Two electrons in an elliptic quantum dot in a magnetic field

Two electrons in a trap with frequencies 1 and 1.2, and a magnetic field of cyclotron frequency 1.5, have the relative Hamiltonian H = p² + ¼[1.5625x² + 2.0025y²] − 0.75L + λ/r on ℝ², in oscillator units, with λ = 6 and L the angular momentum. E₁ ≤ E₂ ≤ … are its singlet levels that are even under inversion.

Bounds, including ρ, are rounded outwards (lower ones down, upper ones up), and the starting bound on E₁₀ is lowered by a further 0.001. Gaps come from the printed numbers.

At λ = 0 the modes have frequencies ½[√(2.2² + 1.5²) ∓ √(0.2² + 1.5²)], so the levels 0.574715(i + ½) + 2.087990(j + ½), with i + j even, begin with 1.3314 at (0, 0), 2.4808 at (2, 0), 3.6302 at (4, 0), 3.9941 at (1, 1), 4.7796 at (6, 0), 5.1435 at (3, 1), 5.5073 at (0, 2), 5.9291 at (8, 0), 6.2929 at (5, 1) and 6.6568 at (2, 2). The tangent 6/r ≥ 9/2.3 − 3r²/2.3³ takes 0.98627 off each squared trap frequency, leaving modes 0.0479 and 1.6478. So E₁ ≥ 4.760 from 3.9130 + 0.5 × 0.0479 + 0.5 × 1.6478 and E₂ ≥ 4.856 from 3.9130 + 2.5 × 0.0479 + 0.5 × 1.6478.

Trial functions are rᵏ exp(ilθ) exp(−0.325r²), with θ the angle from the x axis and |l| ≤ k ≤ D, where the two lowest powers of l = 0 enter only as 1 + λr to keep ⟨H²⟩ finite. H sends rᵏ to (l² − k²)rᵏ⁻² + λrᵏ⁻¹ + (1.3k + 1.3 − 0.75l)rᵏ + (0.078125 − 0.11 cos²θ)rᵏ⁺², and between l = −2, 0 and 2, cos²θ has diagonal 1/2, 1/2, 1/2 and couplings 1/4 and 1/4.

Levels rise with λ, and if Eₙ₊₁ ≥ ρ, a state with mean η < ρ and variance σ² proves Eₙ ≥ η − σ²/(ρ − η). So start from E₁₀ ≥ 6.655, and raise λ while the Ritz value of E₉ (D = 28) stays under that.
λ | Ritz values just below η | η − σ²/(ρ − η) | from here on
0.8 | 5.04, 5.55, 5.94, 6.16 | 6.5937 − (4.2×10⁻²¹)/(6.655 − 6.5937) | E₉ ≥ 6.593
1.9 | 5.40, 5.67, 6.11, 6.47 | 6.5145 − (1.0×10⁻²³)/(6.593 − 6.5145) | E₈ ≥ 6.514
1.9 | 4.37, 5.40, 5.67, 6.11 | 6.4661 − (2.4×10⁻¹⁷)/(6.514 − 6.4661) | E₇ ≥ 6.466
2.4 | 3.81, 4.56, 5.56, 6.00 | 6.3666 − (1.0×10⁻²²)/(6.466 − 6.3666) | E₆ ≥ 6.366
2.9 | 3.88, 4.12, 4.76, 5.71 | 6.3026 − (6.7×10⁻²⁴)/(6.366 − 6.3026) | E₅ ≥ 6.302
4.6 | 4.70, 5.15, 5.40 | 6.2527 − (9.6×10⁻²⁰)/(6.302 − 6.2527) | E₄ ≥ 6.252

At λ = 6, take ρ = 6.252. On the lowest three Ritz vectors, each negative eigenvalue μ of H − ρ against (H − ρ)² gives one of Lehmann's lower bounds ρ + 1/μ, from E₃ down. E₁'s gap is relative to its Coulomb shift 3.99.
D | functions | E₃ | E₂ | E₁ | σ² for E₁ | gap | time
4 | 12 | [5.92, 6.08] | [5.36, 5.93] | [4.27, 5.34] | 0.037 | 27% | 9 ms
6 | 24 | [5.948, 5.973] | [5.829, 5.879] | [5.3217, 5.3235] | 0.0014 | 0.045% | 20 ms
8 | 40 | [5.9665, 5.9683] | [5.8703, 5.8722] | [5.323004, 5.323042] | 3.3×10⁻⁵ | 0.00095% | 20 ms
12 | 84 | [5.9680663, 5.9680676] | [5.8719294, 5.8719306] | [5.323032390, 5.323032401] | 9.3×10⁻⁹ | 2.8×10⁻⁷% | 40 ms
Neither 2.4808 nor 4.856 could have served as Temple's ρ for E₁. E₁'s trial state has weights 0.0002, 0.0587, 0.8350, 0.1021, 0.0039 in l = −2, 0, 2, 4, 6, and under 0.0001 in each other l.